Ising model on the ABC-stacked triangular lattice, with J₁, J₂, J₄, W₁, W₂ and h

The infinite ABC-stacked triangular lattice consists of the integer points (x, y, z) with x − y ≡ z mod 3, with metric R² = x² + xy + y² + 4z². Each site has a spin σ = ±1, and H = Σ J σᵢσⱼ + Σ W σᵢσⱼσₖ − Σ h σᵢ, counting each pair once, with couplings labelled by symmetry class. W₁ acts on every image of the equilateral triangle (2,−1,0), (0,0,0), (1,1,0) (2 per site). W₂ acts on every image of the triangle (0,0,0), (1,1,0), (1,0,1) (6 per site).

class | R² | example | pairs per site
1 | 3 | (0,0,0) to (1,1,0) | 3
2 | 5 | (0,0,0) to (1,0,1) | 3
4 | 9 | (0,0,0) to (3,0,0) | 3

Bound the ground-state energy per site, E₀, for (J₁, J₂, J₄, W₁, W₂, h) = (4, 2, 1, 1, −1, 17), (3, −2, 1, 1, 1, 10) and (5, 4, −4, −1, 1, 21).

With spatial averages M = ⟨σ⟩, C = ⟨σᵢσⱼ⟩ and T = ⟨σᵢσⱼσₖ⟩, the energy per site is E = 3J₁C₁ + 3J₂C₂ + 3J₄C₄ + 2W₁T₁ + 6W₂T₂ − hM. An inequality that holds in every state of a small cluster can be averaged over all the cluster's symmetry images. That makes it a linear constraint on these moments in any configuration, periodic or not. Below, a, b, c, … are the values on a cluster's sites, in order, and brackets give the classes of their pairs. Each step adds a constraint that the last optimum violates, and minimizes E again. The steps were picked from a wider search, with the final certificate known.

For (4, 2, 1, 1, −1, 17), E = −17M + 12C₁ + 6C₂ + 3C₄ + 2T₁ − 6T₂. Term by term, E ≥ −46 at the moments (M, C₁, C₂, C₄, T₁, T₂) = (1, −1, −1, −1, −1, 1).
On the pair a (0,0,0), b (1,1,0) [in class 1], L₁ = ⟨(1−a)(1−b)⟩ = 1 − 2M + C₁ ≥ 0. It was −2 at the last optimum; now linear programming gives E ≥ −29 at (0, −1, −1, −1, −1, 1).
On the triangle a (0,0,0), b (1,1,0), c (1,0,1) [ab in class 1; ac, bc in 2], ⟨(a+b+c)²⟩ = 3 + 2C₁ + 4C₂ ≥ 1, as the sum is odd, so L₂ = 1 + C₁ + 2C₂ ≥ 0. It was −2; now E ≥ −23 at (0, −1, 0, −1, −1, 1).
On (0,0,0), (3,0,0), (0,3,0) [all pairs in class 4], (a+b+c)² ≥ 1 gives L₃ = 1 + 3C₄ ≥ 0. It was −2; now E ≥ −21 at (0, −1, 0, −1/3, −1, 1).
On (2,−1,0), (0,0,0), (1,1,0) [all pairs in class 1], (a+b+c)² ≥ 1 gives L₄ = 1 + 3C₁ ≥ 0. It was −2; now E ≥ −62/3 at (1/3, −1/3, −1/3, −1/3, −1, 1).
On (0,0,0), (1,1,0), (1,0,1) [ab in 1; ac, bc in 2; abc in T₂], L₅ = ⟨(1−a)(1−b)(1−c)⟩ = 1 − 3M + C₁ + 2C₂ − T₂ ≥ 0. It was −2; now E ≥ −44/3 at (1/3, −1/3, 2/3, −1/3, −1, 1).
On the centred triangle a (0,0,0), b (3,0,0), c (1,1,0), d (0,3,0) [ac, bc, cd in 1; ab, ad, bd in 4], ⟨(a+b+c+d−1)²⟩ = 5 − 8M + 6C₁ + 6C₄ ≥ 1, so L₆ = 2 − 4M + 3C₁ + 3C₄ ≥ 0. It was −4/3; now E ≥ −40/3 at (1/3, −1/3, 2/3, 1/9, −1, 1).
On the tetrahedron a (2,−1,0), b (0,0,0), c (1,1,0), d (1,0,1), add these lines, whose means follow the arrows:
  a + b + c → 3M
  ab + ac + bc → 3C₁
  −2(ad + bd + cd) → −6C₂
  3abc → 3T₁
  −2(abd + acd + bcd) → −6T₂
Over 2⁴ states the least sum is −3, so L₇ = 1 + M + C₁ − 2C₂ + T₁ − 2T₂ ≥ 0. It was −10/3; now E ≥ −10 at (1/3, −1/3, 1/9, 1/9, −1, −1/9).
On the rhombus a (2,−1,0), b (0,0,0), c (3,0,0), d (1,1,0), add:
  −(b + c) → −2M
  ab + ac + bd + cd → 4C₁
  2bc → 2C₄
  abd + acd → 2T₁
Over 2⁴ states the least sum is −2, so L₈ = 1 − M + 2C₁ + C₄ + T₁ ≥ 0. It was −8/9; now E ≥ −82/9 at (1/3, −1/3, 7/27, 1/9, −1/9, 5/27).
On (2,−1,0), (0,0,0), (1,1,0) [all pairs in class 1; abc in T₁], L₉ = ⟨(1−a)(1−b)(1−c)⟩ = 1 − 3M + 3C₁ − T₁ ≥ 0. It was −8/9; now E ≥ −17/2 at (1/2, 0, 1/3, 0, −1/2, 1/6).
The certificate is E + 17/2 = (1/4)L₁ + 4L₅ + (7/16)L₆ + L₇ + (27/16)L₈ + (11/16)L₉, in which no term is negative. From above, a search of periodic cells suggests σ = −1 only at (0,0,0), with periods (1,0,1), (3,−2,−1), (1,2,−1) (4-site cell). Per cell 6 of 12, 4 of 12 and 6 of 12 pairs are antiparallel, which matches the optimum, so E₀ = −17/2.
Relative to the ordering energy (a uniformly random configuration’s energy minus this one’s), 17/2, the gap went 441%, 241%, 171%, 147%, 143%, 73%, 57%, 18%, 7.2%, 0, and dropping one constraint reopens it to 2.0% (L₁), 135% (L₅), 4.6% (L₆), 29% (L₇), 18% (L₈) or 7.2% (L₉). For general couplings the multipliers are (6W₁ + 10W₂ + 3h − 6J₁ − 8J₂ − 6J₄)/4 on L₁, J₂ − 2W₂ on L₅, (18J₄ + h − 6J₁ − 4J₂ − 6W₁ − 10W₂)/16 on L₆, (−J₂ − 4W₂)/2 on L₇, (18J₁ + 12J₂ − 6J₄ + 18W₁ + 30W₂ − 3h)/16 on L₈ and (18J₁ + 4J₂ − 6J₄ − 14W₁ − 2W₂ − 3h)/16 on L₉. Varying h alone, the proof holds for 50/3 ≤ h ≤ 62/3.

For (3, −2, 1, 1, 1, 10), E = −10M + 9C₁ − 6C₂ + 3C₄ + 2T₁ + 6T₂. With L₁ to L₉, E ≥ −18 at (1/2, 0, 1, 0, −1/2, −1).
On the sites of L₂, (a+b−c)² ≥ 1 gives L₁₀ = 1 + C₁ − 2C₂ ≥ 0. It was −1; now E ≥ −16 at (1, 1, 1, −1/3, −1, −1).
On the sites of L₅, L₁₁ = ⟨(1−a)(1−b)(1+c)⟩ = 1 − M + C₁ − 2C₂ + T₂ ≥ 0. It was −2; now E ≥ −76/7 at (5/7, 3/7, −1/7, −1/7, −1, −1).
On the sites of L₈, add:
  bc → C₄
  abd + acd → 2T₁
Over 2⁴ states the least sum is −1, so L₁₂ = 1 + C₄ + 2T₁ ≥ 0. It was −8/7; now E ≥ −21/2 at (1/2, 0, −1/4, 0, −1/2, −1).
On the tetrahedron a (2,−1,0), b (0,0,0), c (1,1,0), d (1,0,1) [ab, ac, bc in 1; ad, bd, cd in 2], ⟨(a+b+c+d−1)²⟩ = 5 − 8M + 6C₁ + 6C₂ ≥ 1, so L₁₃ = 2 − 4M + 3C₁ + 3C₂ ≥ 0. It was −3/4; now E ≥ −268/27 at (1/3, −1/27, −5/27, −5/27, −11/27, −1).
On the sites of L₇, add:
  −(a + b + c) → −3M
  ab + ac + bc → 3C₁
  −2(ad + bd + cd) → −6C₂
  −3abc → −3T₁
  2(abd + acd + bcd) → 6T₂
Over 2⁴ states the least sum is −3, so L₁₄ = 1 − M + C₁ − 2C₂ − T₁ + 2T₂ ≥ 0. It was −16/27; now E ≥ −9 at (1/2, 0, 0, 0, −1/2, −1/2).
The certificate is E + 9 = (17/48)L₆ + (5/16)L₈ + (23/8)L₁₁ + (13/8)L₁₂ + (23/24)L₁₃ + (25/16)L₁₄. Take σ = −1 only at (0,0,0), with periods (2,0,−1), (2,−2,1), (0,2,1) (4-site cell). Per cell 6 of 12, 6 of 12 and 6 of 12 pairs are antiparallel, which matches the optimum, so E₀ = −9.
Relative to the ordering energy, 9, the gap went 100%, 78%, 21%, 17%, 10%, 0, and dropping one constraint reopens it to 3.7% (L₁₁), 21% (L₁₂), 3.7% (L₁₃) or 10% (L₁₄). Dropping just L₆ or L₈ costs nothing. The simpler choice of σ = −1 only where y ≡ 0 mod 3 (3-site cell) has moments (1/3, −1/3, 1/9, 1, −1, −1/9), so the certificate's nonzero terms are L₆ = 8/3 and L₁₄ = 8/9, and it lies (17/48)·(8/3) + (25/16)·(8/9) = 7/3 above the lower bound.

For (5, 4, −4, −1, 1, 21), E = −21M + 15C₁ + 12C₂ − 12C₄ − 2T₁ + 6T₂. With L₁ to L₁₄, E ≥ −248/9 at (1/3, 5/9, −7/9, 1, 7/9, −1).
On (0,0,0), (1,0,1) [in class 2], L₁₅ = ⟨(1−a)(1−b)⟩ = 1 − 2M + C₂ ≥ 0. It was −4/9; now E ≥ −134/5 at (1/5, 1/5, −3/5, 1, 1/5, −1).
On (0,0,0), (1,1,0), (1,0,1) [ab in class 1; abc in T₂], ⟨(1−a)(1+b)(1−c) + (1+a)(1−b)(1−c)⟩ = 2 − 2M − 2C₁ + 2T₂, so L₁₆ = 1 − M − C₁ + T₂ ≥ 0. It was −2/5; now E ≥ −288/11 at (1/11, −1/11, −5/11, 1, −3/11, −1).
On the sites of L₅, L₁₇ = ⟨(1+a)(1+b)(1+c)⟩ = 1 + 3M + C₁ + 2C₂ + T₂ ≥ 0. It was −8/11; now E ≥ −26 at (1/5, 1/5, −3/5, 1, 1, −3/5).
On a (0,0,0), b (1,1,0), c (−1,2,0), d (0,3,0), e (1,0,1), f (0,2,1), add:
  −(c + d + f) − 2e → −5M
  ef → C₁
  3df + ae → 4C₂
  −4ad → −4C₄
  2ce − 2af → 0, in a further class 3, with R² = 8
  bcd → T₁
  abe + bcf + bef + cdf → 4T₂
Over 2⁶ states the least sum is −7, so L₁₈ = 7 − 5M + C₁ + 4C₂ − 4C₄ + T₁ + 4T₂ ≥ 0. It was −8/5; now E ≥ −70/3 at (1/9, 1/9, −5/9, 1, 1, −1/3).
On a (0,0,0), b (1,1,0), c (−1,2,0), d (0,3,0), e (1,0,1), f (−1,1,1), g (0,2,1), add:
  −(a + b + c + e + f + g) → −6M
  ab + ac + bc + ef + eg + fg → 6C₁
  3dg + ae + af + be + bg + cf + cg → 9C₂
  −3ad → −3C₄
  bf + ce − 2ag → 0, in class 3
Over 2⁷ states the least sum is −6, so L₁₉ = 2 − 2M + 2C₁ + 3C₂ − C₄ ≥ 0. It was −2/3; now E ≥ −22 at (1/3, 1/3, −1/3, 1, 1, −1/3).
The certificate is E + 22 = (19/6)L₉ + (3/2)L₁₈ + 2L₁₉ + 4(1 − C₄) + (1/3)(1 − T₁). Take σ = −1 only where 2x + z ≡ 0, 2 mod 6 (6-site cell). Per cell 6 of 18, 12 of 18 and 0 of 18 pairs are antiparallel, which matches the optimum, so E₀ = −22.
Relative to the ordering energy, 22, the gap went 25%, 22%, 19%, 18%, 6.1%, 0, and dropping one constraint reopens it to 7.0% (L₉), 11% (L₁₈) or 6.1% (L₁₉). For general couplings the multipliers are (h − 3J₁ − 6W₂)/3 on L₅, (9J₁ − 8J₂ + 4W₂ + h)/12 on L₉, (12W₂ + h − 3J₁)/12 on L₁₈, (3J₁ + 3J₂ − h)/3 on L₁₉, −J₂ − 3J₄ − 4W₂ on (1 − C₄) and (2J₂ + 2W₂ − 3J₁ − 6W₁)/3 on (1 − T₁). Varying h alone, the proof holds for 21 ≤ h ≤ 27.

The searches whose results were kept took 2 s.